Beyond T2 with three-electron density matrices: ClBeF with Be–Cl at 2.2 Å, (8e, 8o)

The model geometry is linear, with these bond lengths in Å: Be–F 1.39; Be–Cl 1.81. From there Be–Cl is set to 2.2 Å, the pieces moving rigidly. H is the Coulomb Hamiltonian of 8 electrons in the 8 natural orbitals of a ¹A₁ CASSCF/cc-pVDZ solution, with 11 inner orbitals (7 a₁, 2 b₁, 2 b₂) kept full. This finite model is defined by its integrals in double precision, and its lower bounds say nothing about the continuum.

Orbitals (C2v labels; main atomic weights; outer means beyond the valence shells):
1 (a₁): σ on F; F 2p 83%
2 (b₁), 3 (b₂): F 2pπ
4 (a₁): σ(Be–Cl); Cl 3p 81%, Be 2s 11%
5 (a₁): σ*(Be–Cl); Be 2s 53%, Cl 3p 15%, non-valence 18%
6 (b₁), 7 (b₂): partly outer F pπ
8 (a₁): partly outer σ

The determinant Φ with occupations |22220000⟩ lies at −573.7090 hartree. E is H's lowest singlet eigenvalue, in millihartree (mEh) from there, and −E will be called the correlation energy. How much of the gap that the two-electron conditions leave do the four three-electron conditions close, and which of them matter?

Energy bounds are rounded outwards (lower ones down, upper ones up). The gaps and percentages that follow come from the printed numbers, except the last sentence's shares, which are rounded to add up to 100%.

⟨H⟩ is linear in the one- and two-electron density matrices (the moments), so its minimum under conditions that every state obeys is a lower bound, here certified in interval arithmetic. The minimizing moments are called the optimum. With annihilators a, occupations n = a†a and their total N, ⟨B†B⟩ ≥ 0 for any linear combination B of monomials aa (D), a†a† (Q) or a†a (G). For aaa (T1) or a†aa (T2), the three-electron terms cancel in ⟨B†B + BB†⟩ ≥ 0. The moments are spin-invariant, and obey the sum rules ⟨X(N − 8)⟩ = ⟨XS_z⟩ = 0 for X = 1 or a†a.

Full CI (492 ¹A₁ functions) gives a state Ψ with the leading weights |22220000⟩ 0.958, |22202000⟩ 0.0090, |21120110⟩ 0.0060, |11220101⟩ 0.0042, |12120011⟩ 0.0042, |20220200⟩ 0.0036. Ψ proves E ≤ −112.9356 and is numerically exact, so a lower bound's gap to that is its own slack. With two-electron moments alone:
conditions | E ≥ | gap | gap over −E | seconds
DQG | −115.14 | 2.2044 | 2.0% | 0.3
DQG+T1 | −114.399 | 1.4634 | 1.3% | 0.5
DQG+T1+T2 | −113.175 | 0.2394 | 0.21% | 2.5

T1 and T2 each ask only that a sum of two squares be positive. With three-electron moments as further unknowns, each square can be held positive alone: ⟨B†B⟩ ≥ 0 for B of type aaa (D3) and a†a†a† (Q3), which add up to T1, and a†aa (E3) and a†a†a (F3), which add up to T2. The sum rules, now also with X = a†a†aa, tie the 56 electron triples to the 28 pairs. The unknowns grow from 352 to 4,488, and the new conditions are matrices of these sizes, by spatial symmetry.
operators | a₁ | a₂ | b₁ | b₂
D3, Q3, spin 1/2 | 52 | 32 | 42 | 42
D3, Q3, spin 3/2 | 12 | 16 | 14 | 14
E3, F3, spin 1/2 | 160 | 96 | 128 | 128
E3, F3, spin 3/2 | 64 | 48 | 56 | 56

Each line below adds some of them to DQG+T1+T2. An eigenvalue is the least value of a condition's mean square over B with coefficients of norm 1, and the last column has those below −10⁻⁵ of the conditions left out, at the optimum found. That optimum is uncertified. Its three-electron moments do not enter ⟨H⟩ and need not be unique, so one violated inequality can sometimes be mended at no cost, even where the whole condition cannot.
added | E ≥ | gap over −E | share of the DQG+T1+T2 gap closed | seconds | eigenvalues
D3 and Q3 | −113.175 | 0.21% | 0% | 60 | E3 −0.0019, F3 −0.0020
E3 | −112.9468 | 0.0099% | 95% | 72 | Q3 −0.00028, F3 −0.00051
F3 | −112.9546 | 0.017% | 92% | 72 | D3 −0.00025, E3 −0.00045
E3 and F3 | −112.9410 | 0.0048% | 98% | 104 | –
all four | −112.9409 | 0.0047% | 98% | 97 | –

With D3 and Q3, the optimum violates F3, for example on orbitals 1 [σ on F], 2 [F 2pπ] and 4 [σ(Be–Cl)]. Take B₁ = a†₁↑a†₂↑a₄↓ and B₂ = a†₂↑a†₄↑a₄↓.
rounded mean of | Ψ | optimum
B₁†B₁ = (1−n₁↑)(1−n₂↑)n₄↓ = n₄↓ − n₁↑n₄↓ − n₂↑n₄↓ + n₁↑n₂↑n₄↓ | 0.001048 | 0.000999
B₂†B₂ = (1−n₂↑)(1−n₄↑)n₄↓ | 0.000029 | 0.000011
B₁†B₂ = (1−n₂↑)n₄↓a†₄↑a₁↑ | −0.000169 | −0.000167
In the last column the cross term's size exceeds the Cauchy–Schwarz limit √(0.000999×0.000011) = 0.000105. For B = B₁ + 5B₂, ⟨B†B⟩ = 0.000999 + 25×0.000011 − 10×0.000167 = −0.000396, against 0.000083 in Ψ. T2 lets this pass, because the optimum's ⟨BB†⟩ is about 0.0077, which makes up for it. Imposing this 2×2 block alone gains next to nothing.

With F3, the optimum violates E3, for example on orbitals 2, 3 [F 2pπ], 4 [σ(Be–Cl)], 5 [σ*(Be–Cl)] and 6, 7 [partly outer F pπ]. Take B₁ = a†₆↓a₄↓a₄↑, B₂ = a†₆↓a₅↓a₅↑, B₃ = a†₃↑a₇↑a₆↑ and B₄ = a†₂↓a₇↓a₇↑.
rounded mean of | Ψ | optimum
B₁†B₁ = n₄↑n₄↓(1−n₆↓) = n₄↑n₄↓ − n₄↑n₄↓n₆↓ | 0.977120 | 0.977108
B₂†B₂ = n₅↑n₅↓(1−n₆↓) | 0.009645 | 0.009661
B₃†B₃ = (1−n₃↑)n₆↑n₇↑ | 0.001332 | 0.001339
B₄†B₄ = (1−n₂↓)n₇↑n₇↓ | 0.000184 | 0.000194
B₁†B₂ = (1−n₆↓)a†₄↑a†₄↓a₅↓a₅↑ | −0.094599 | −0.094650
B₁†B₃ = a†₄↑a†₄↓a₆↓a†₃↑a₇↑a₆↑ = a†₃↑a†₄↑a†₄↓a₇↑a₆↓a₆↑ | 0.000015 | −0.000013
B₁†B₄ = a†₄↑a†₄↓a₆↓a†₂↓a₇↓a₇↑ = −a†₂↓a†₄↑a†₄↓a₇↓a₇↑a₆↓ | 0.000015 | −0.000013
B₂†B₃ = a†₅↑a†₅↓a₆↓a†₃↑a₇↑a₆↑ = a†₃↑a†₅↑a†₅↓a₇↑a₆↓a₆↑ | 0.000009 | 0.000237
B₂†B₄ = a†₅↑a†₅↓a₆↓a†₂↓a₇↓a₇↑ = −a†₂↓a†₅↑a†₅↓a₇↓a₇↑a₆↓ | 0.000009 | 0.000237
B₃†B₄ = n₇↑a†₂↓a†₆↑a₇↓a₃↑ | −0.000241 | −0.000242
For B = B₁ + 10B₂ − 5B₃ − 16B₄, the last column gives ⟨B†B⟩ = 0.977108 + 100×0.009661 + 25×0.001339 + 256×0.000194 − 20×0.094650 + 10×0.000013 + 32×0.000013 − 100×0.000237 − 320×0.000237 − 160×0.000242 = −0.004367, against 0.087074 in Ψ. T2 lets this pass, because the optimum's ⟨BB†⟩ is about 276, which makes up for it. Imposing this 4×4 block alone gains next to nothing.

The optima can be compared with Ψ. In this selection, n with no arrow counts both spins, and S is an orbital's spin.
rounded mean of | Ψ | all four | DQG+T1+T2 | DQG
n₁ | 1.980 | 1.980 | 1.980 | 1.979
n₂, n₃ | 1.980 | 1.980 | 1.980 | 1.978
n₄ | 1.975 | 1.975 | 1.975 | 1.974
n₅ | 0.027 | 0.027 | 0.027 | 0.028
n₆, n₇ | 0.020 | 0.020 | 0.020 | 0.021
n₈ | 0.019 | 0.019 | 0.019 | 0.019
a†₅↑a†₅↓a₄↓a₄↑ | −0.096 | −0.096 | −0.096 | −0.097
a†₆↑a†₆↓a₂↓a₂↑ | −0.061 | −0.061 | −0.061 | −0.062
a†₈↑a†₈↓a₁↓a₁↑ | −0.047 | −0.047 | −0.047 | −0.048
S₂·S₆ | −0.008 | −0.008 | −0.008 | −0.008
S₁·S₈ | −0.006 | −0.006 | −0.006 | −0.006

So −112.9409 ≤ E ≤ −112.9356. The three-electron conditions divide the gap by about 0.2394/0.0053 = 45, for 39 times the run time. What is left is the sum of the certificate's squares in Ψ. In the one found, before rounding, E3 holds 61%, F3 holds 36% and Q3 holds 3%.